H₂⁺ at a bond length of 1 in a spheroidal cavity: a lower bound from the local energy, built term by term

An electron moves around two fixed nuclei on the z axis: A, of charge 1, at z = −0.5, and B, of charge 1, at z = 0.5. Its distances are a from A and b from B. A hard wall confines it to a + b ≤ 5. E is the ground-state energy. In atomic units, without the constant Coulomb energy between A and B,
  H = −∇²/2 + V, with V = −1/a − 1/b.
A large variational calculation gives E ≈ −1.39310 (computed). The task is to prove a lower bound without a basis set.

The configurations are |a − b| ≤ 1 ≤ a + b ≤ 5. Let c = (a² + b² − 1)/(2ab), the cosine of the angle between the directions to A and B. The lowest state is unique and has no nodes, so it is a function of a and b that is symmetric in a and b. With Δ = ∇²,
  |∇a|² = 1, |∇b|² = 1, ∇a·∇b = c, Δa = 2/a, Δb = 2/b.

The local energy of φ = exp(−S) is
  W = Hφ/φ = V + ΔS/2 − |∇S|²/2.
For any state ψ of this form, integration by parts gives ⟨ψ|H − W|ψ⟩ = ∫|∇ψ − ψ∇φ/φ|²/2 ≥ 0, so E ≥ inf W (Barta's inequality). Here S must be finite inside the region. It may have cusps, but no kink across a surface, which would add a delta function to W. W is concave in the coefficients of S, so optimizing them is a convex problem with one constraint for each configuration, and only a few constraints are active. Adding a multiple of f to S changes W at the rate Δf/2 − ∇S·∇f. It can raise the best bound by at most its coefficient times the sum of these rates, weighted by the active constraints' Lagrange multipliers. Limits are for ε → 0⁺. Where W diverges, the constraint is that its leading coefficient is not negative, and the rates are those of that coefficient. The rates use the printed coefficients. Multipliers and optimized values are only computed. The multipliers add up to 1, apart from those where W diverges, and negligible ones are left out. “Proved” means that W ≥ the bound, with its denominators cleared, was verified rigorously for all configurations by Bernstein subdivision. Proved bounds are rounded down, and the gaps and their percentages come from the bounds and E as printed.

Start with S = α(a + b) + β ln(5 − a − b), for which
  W = (α − 1)/a + (α − 1)/b − β/(a(5 − a − b)) − β/(b(5 − a − b)) − β/(5 − a − b)² − βc/(5 − a − b)² − (α − β/(5 − a − b))² − c(α − β/(5 − a − b))².
With β = 0 and α = 1, E ≥ −2 is proved, which leaves a gap of 0.61 to the computed E.
At the optimum, the active constraints are:
  (1) a = 2.3, b = 1.3 (on the axis, on the side of B): multiplier 1
  (2) a = 1 + ε, b = ε (at B): εW → α − β/4 − 1, multiplier 2.8
  (3) a = 3 − ε, b = 2 − ε (at the wall, on the axis, on the side of B): ε²W → −β²/2 − β/2, multiplier 0.57
Constraint (1) lies on a = 1 + b, where
  W = (α − 1)/b + (α − 1)/(1 + b) − β/(2(1 + b)(2 − b)) − β/(2b(2 − b)) − β/(2(2 − b)²) − (2α − β/(2 − b))²/2.

Each new term comes from a scan of simple ones, with constants sized from the variational wave function. Every candidate in turn is added, with all the coefficients roughly optimized, and one is picked by how much of the gap it closes, with a penalty for a long Δf. The other candidates shown are sampled afterwards, favouring those that gain, but leaving out any that beat it or nearly tie. Pairs of the candidates shown are tried too, though some may be skipped. A pair is kept only if it looks clearly better than those tried that include the term picked and have no tiny coefficient. The search also tries dropping a term that it added earlier, or changing any constant in it. These tries are reported only when they are adopted.

Round 1. About 40 candidates are tried for a term γf, including these:
  f = ln(3 + a) + ln(3 + b), Δf = 2/(a(3 + a)) − 1/(3 + a)² + 2/(b(3 + b)) − 1/(3 + b)².
  f = ab/(a + b), Δf = −2(ab − a⁴ − a³b − ab³ − b⁴)/(ab(a + b)³).
  f = b/(1 + a) + a/(1 + b), Δf = 2/(b(1 + a)) − 2b/(a(1 + a)²) − 2c/(1 + a)² + 2b/(1 + a)³ + 2/(a(1 + b)) − 2a/(b(1 + b)²) − 2c/(1 + b)² + 2a/(1 + b)³.
  f = (a − b)², Δf = 12 − 4a/b − 4b/a − 4c.
  f = ln(3 + a² + b²), Δf = 4(10 + a² + b²)/(3 + a² + b²)².
  f = ln(1 + ab), Δf = −(1 − 3a² − 3b² − a³b − ab³)/(ab(1 + ab)²).
  f = ln(0.3 + ab), Δf = −10(3 − 9a² − 9b² − 10a³b − 10ab³)/(ab(3 + 10ab)²).
With all the coefficients optimized again:
  f | rates at (1), (2), (3) | weighted sum | best γ | bound
  ln(3 + a) + ln(3 + b) | −0.63, 0.33, 0 | 0.29 | 4.9 | −1.79
  ab/(a + b) | −0.73, 1, 0 | 2.1 | 0.69 | −1.59
  b/(1 + a) + a/(1 + b) | −0.39, −0.5, 0 | −1.8 | −0.33 | −1.59
  (a − b)² | −0.67, −2, 0 | −6.3 | −0.12 | −1.43
  ln(3 + a² + b²) | −1.1, 0, 0 | −1.1 | −1.2 | −1.58
  ln(1 + ab) | −1.4, 1, 0 | 1.4 | 0.50 | −1.61
  ln(0.3 + ab) | −1.8, 3.3, 0 | 7.4 | 0.36 | −1.73
Keep (a − b)², so that S = α(a + b) + β ln(5 − a − b) + γ(a − b)².
With γ = −0.12, β = −0.45 and α = 0.667, E ≥ −1.433 is proved, which leaves a gap of 0.040.
At the optimum, the active constraints are:
  (1) a = 1.03, b = 0.42 (on the side of B): multiplier 0.67
  (2) a = 2.15, b = 1.54 (on the side of B): multiplier 0.33

Round 2. About 40 candidates are tried for a term δf, including these:
  f = (a − b)⁶, Δf = 12(a − b)⁵/a − 12(a − b)⁵/b + 60(1 − c)(a − b)⁴.
  f = (a − b)⁴, Δf = 8(a − b)³/a − 8(a − b)³/b + 24(1 − c)(a − b)².
  f = a²/(1 + a²) + b²/(1 + b²), Δf = 6/(1 + a²) − 14a²/(1 + a²)² + 8a⁴/(1 + a²)³ + 6/(1 + b²) − 14b²/(1 + b²)² + 8b⁴/(1 + b²)³.
  f = 1/(a + b), Δf = −2/(ab(a + b)³).
  f = ln(0.5 + a²) + ln(0.5 + b²), Δf = 6/(0.5 + a²) − 4a²/(0.5 + a²)² + 6/(0.5 + b²) − 4b²/(0.5 + b²)².
  f = ln(a² + b²), Δf = 4(1 + a² + b²)/(a² + b²)².
  f = (a + b)³, Δf = 6a²/b + 30a + 6b²/a + 30b + 12ac + 12bc.
With all the coefficients optimized again:
  f | rates at (1), (2) | weighted sum | best δ | bound
  (a − b)⁶ | 2.4, 0.31 | 1.7 | 0.0016 | −1.429
  (a − b)⁴ | 2.2, 0.28 | 1.6 | 0.0029 | −1.428
  a²/(1 + a²) + b²/(1 + b²) | 0.84, −0.78 | 0.31 | 0.027 | −1.424
  1/(a + b) | 0.20, 0.28 | 0.23 | 0.018 | −1.429
  ln(0.5 + a²) + ln(0.5 + b²) | 2.1, −3.0 | 0.42 | 0.016 | −1.425
  ln(a² + b²) | 0.66, −1.7 | −0.12 | −0.0085 | −1.431
  (a + b)³ | 19, −70 | −10 | −0.0036 | −1.412
Keep (a + b)³, so that S = α(a + b) + β ln(5 − a − b) + γ(a − b)² + δ(a + b)³.
With δ = −0.0036, γ = −0.12, β = −0.93 and α = 0.566, E ≥ −1.4119 is proved, which leaves a gap of 0.019.
At the optimum, the active constraints are:
  (1) a = 1.13, b = 0.52 (on the side of B): multiplier 0.91
  (2) a = 2.36, b = 1.75 (on the side of B): multiplier 0.09

Round 3. About 40 candidates are tried for a term ηf, including these:
  f = (a − b)⁴.
  f = 1/(a + b).
  f = ab/(3 + ab), Δf = −3(3 − 9a² − ab − 9b² + a³b + ab³)/(ab(3 + ab)³).
  f = a² + b², Δf = 12.
  f = ln(1 + a) + ln(1 + b), Δf = 2/(a(1 + a)) − 1/(1 + a)² + 2/(b(1 + b)) − 1/(1 + b)².
  f = ln(3 + ab), Δf = −(3 − 9a² − 9b² − a³b − ab³)/(ab(3 + ab)²).
With all the coefficients optimized again:
  f | rates at (1), (2) | weighted sum | best η | bound
  (a − b)⁴ | 1.6, 0.23 | 1.5 | 0.0028 | −1.4076
  1/(a + b) | 0.50, 0.32 | 0.48 | 0.020 | −1.4026
  ab/(3 + ab) | 0.12, −0.62 | 0.053 | 0.17 | −1.4032
  a² + b² | 2.2, −17 | 0.47 | 0.027 | −1.3988
  ln(1 + a) + ln(1 + b) | −0.0061, −1.6 | −0.15 | −0.092 | −1.3997
  ln(3 + ab) | 0.22, −1.3 | 0.083 | 0.15 | −1.4000
Keep a² + b², so that S = α(a + b) + β ln(5 − a − b) + γ(a − b)² + δ(a + b)³ + η(a² + b²).
With η = 0.027, δ = −0.00595, γ = −0.132, β = −1 and α = 0.5173, E ≥ −1.399 is proved, which leaves a gap of 0.0059.
At the optimum, the active constraints are:
  (1) a = 1.01, b = 0.4 (on the side of B): multiplier 0.584
  (2) a = 1.82, b = 1.21 (on the side of B): multiplier 0.41
  (3) a = 2.4, b = 1.8 (on the side of B): multiplier 0.006
  (4) a = 3 − ε, b = 2 − ε (at the wall, on the axis, on the side of B): ε²W → −β²/2 − β/2, multiplier 0.079

Round 4. About 30 candidates are tried for a term ζf, including these:
  f = ab/(a + b).
  f = (a − b)⁶.
  f = ab/(0.3 + ab), Δf = −30(3 − 9a² − 10ab − 9b² + 10a³b + 10ab³)/(ab(3 + 10ab)³).
  f = ln(0.5 + a²) + ln(0.5 + b²).
  f = ln(0.3 + ab).
  f = (a − b)⁴.
  f = a²/(0.5 + a²) + b²/(0.5 + b²), Δf = 6/(0.5 + a²) − 14a²/(0.5 + a²)² + 8a⁴/(0.5 + a²)³ + 6/(0.5 + b²) − 14b²/(0.5 + b²)² + 8b⁴/(0.5 + b²)³.
With all the coefficients optimized again:
  f | rates at (1), (2), (3), (4) | weighted sum | best ζ | bound
  ab/(a + b) | 0.38, −0.57, −1.3, 0 | −0.020 | −0.022 | −1.3986
  (a − b)⁶ | 2.6, 0.47, 0.23, 0 | 1.7 | 0.0015 | −1.3965
  ab/(0.3 + ab) | −0.14, −0.27, −0.19, 0 | −0.19 | −0.0053 | −1.3979
  ln(0.5 + a²) + ln(0.5 + b²) | 2.4, −2.7, −4.7, 0 | 0.27 | 0.0059 | −1.3977
  ln(0.3 + ab) | 1.04, −1.60, −2.49, 0 | −0.064 | −0.0086 | −1.3984
  (a − b)⁴ | 2.3, 0.42, 0.22, 0 | 1.5 | 0.0028 | −1.3947
  a²/(0.5 + a²) + b²/(0.5 + b²) | 1.0, −0.79, −0.60, 0 | 0.26 | 0.0067 | −1.3973
Keep (a − b)⁴, so that S = α(a + b) + β ln(5 − a − b) + γ(a − b)² + δ(a + b)³ + η(a² + b²) + ζ(a − b)⁴.
With ζ = 0.00276, η = 0.028, δ = −0.006, γ = −0.13386, β = −1 and α = 0.51437, E ≥ −1.3947 is proved, which leaves a gap of 0.0016.

In all, S = 0.51437(a + b) − ln(5 − a − b) − 0.13386(a − b)² − 0.006(a + b)³ + 0.028(a² + b²) + 0.00276(a − b)⁴
gives E ≥ −1.3947. The gap is 0.26% of the first one. Optimized, all the terms give −1.39465, and leaving out one that was added earlier would give:
  without (a − b)²: −1.547
  without (a + b)³: −1.422
  without a² + b²: −1.4076